Lower bounds from spin-reflection positivity for o-xylylene in the Hubbard model

The molecule is C₈H₈, with the SMILES C=C1C=CC=CC1=C. Its eight carbons, numbered in that order, have one π orbital each, and the eight bonds are 1–2–…–8 and 2–7. The Hamiltonian is H = −t Σ hᵢⱼ + U Σ nᵢ↑nᵢ↓, where hᵢⱼ = Σσ (c†ᵢσ cⱼσ + h.c.) hops along a bond. Here t = 1 and U = 2, so energies are in units of t.

E(M) is the lowest energy of this finite lattice model with eight π electrons and Sᶻ = M, that is, with total spin at least M. We certify these energies and the spin gap.

Bounds are rounded outwards (lower ones down, upper ones up), unless marked ≈. Differences and percentages come from the printed numbers.

Atoms 1, 3, 5 and 7 form one sublattice, against four in the other, and we start from half the difference, M = 0. Exchange particles and holes for the down spins, with a sign on one sublattice. A state becomes a 70×70 matrix W, indexed by the occupations a of four up electrons and b of four down holes. H acts as L(W) = TW + WT + D∘W, where T is the spinless hopping, ∘ multiplies entries, and D(a, b) = 8 − 2a·b. The cross term is minus a Gram matrix.

Replacing a Hermitian W by |W| can't raise that term and changes no other, so some lowest state has W₀ ⪰ 0 (Lieb). If W ≻ 0 and L(W) ⪰ eW, then E(0) tr(W₀W) = tr(W₀L(W)) ≥ e tr(W₀W). This matrix form of Barta's bound needs only 70×70 factorizations for 4,900 amplitudes. The Hückel levels are ±2.1935, ±1.2950, ±1.1935 and ±0.2950. W = 1 has L(W) = 2T, so the lowest four give e ≈ 2×(−4.9770) = −9.9540. The best determinant found gives −6.12052 and a converged Lanczos vector −6.65219. Errors below are measured from the latter, as shares of the correlation energy between the two, 0.53167.

The matrix exp(−βT) is a projected spin-density-wave state, and multiplying its entries by exp(−gD), a Gutzwiller factor, keeps it positive. With tr W² = 1 and δ = 10⁻⁷ added to the diagonal, the largest e and the Rayleigh quotient bracket E(0) (a dash is below −100):

β | g = 0 | g = 0.05 | g = 0.1 | g = 0.2 | g = 0.3
0.3 | [−8.0, −4.2] | [−8.1, −3.9] | [−8.2, −3.6] | [−8.5, −3.1] | [−8.7, −2.6]
0.5 | [−7.30, −5.5] | [−7.43, −5.3] | [−7.57, −5.1] | [−7.9, −4.5] | [−8.1, −4.0]
0.7 | [−15.6, −6.08] | [−7.17, −6.01] | [−7.18, −5.88] | [−7.45, −5.4] | [−7.8, −4.9]
1.5 | [–, −6.26] | [−34, −6.44] | [−13.9, −6.55] | [−6.96, −6.53] | [−7.17, −6.27]
3 | [–, −6.07] | [−52, −6.31] | [−24, −6.48] | [−15.1, −6.597] | [−13.3, −6.44]
10 | [–, −5.95] | [–, −6.20] | [−60, −6.38] | [−37, −6.52] | [−31, −6.40]

The best lower bound here, at β = 1.5 and g = 0.2, errs by 58%, and the best upper bound, at β = 3 and g = 0.2, by 10%. The latter state's own lower bound is worse than that of W = 1. Lanczos vectors grown from W = 1 needn't be positive, so δ is tuned for their lower bounds.

steps | least eigenvalue of W | δ | E(0) ≥ | error | E(0) ≤ | error
4 | −0.04 | 0.1 | −7.46 | 152% | −5.856 | 150%
8 | −0.004 | 0.1 | −7.04 | 73% | −6.621 | 5.9%
12 | −3×10⁻⁴ | 0.01 | −6.78 | 24% | −6.65120 | 0.19%
16 | 3×10⁻⁴ | 0.001 | −6.694 | 7.9% | −6.65218 | 0.0019%

After 51 Lanczos steps, W's eigenvalues begin 0.894, 0.333, 0.172, 0.140 and 0.111. With δ = 10⁻⁷ it proves −6.65221 ≤ E(0) ≤ −6.65219, in 0.04 s. Other sectors go the same way.

M | size of W | free electrons | E(M) ≥ | E(M) ≤ | E(M) − E(M − 1)
0 | 70 | −9.9540 | −6.6523 | −6.6521 | –
1 | 56 | −9.3640 | −6.3161 | −6.3160 | [0.3360, 0.3363]
2 | 28 | −6.9770 | −4.7270 | −4.7269 | [1.5890, 1.5892]
3 | 8 | −4.3870 | −2.9179 | −2.9178 | [1.8090, 1.8092]
4 | 1 | 0.0000 | 0.0000 | 0.0000 | [2.9178, 2.9179]

So the ground state is a singlet, and the lowest state of higher spin is 0.3360 to 0.3363 above it, against 0.5900 for free electrons.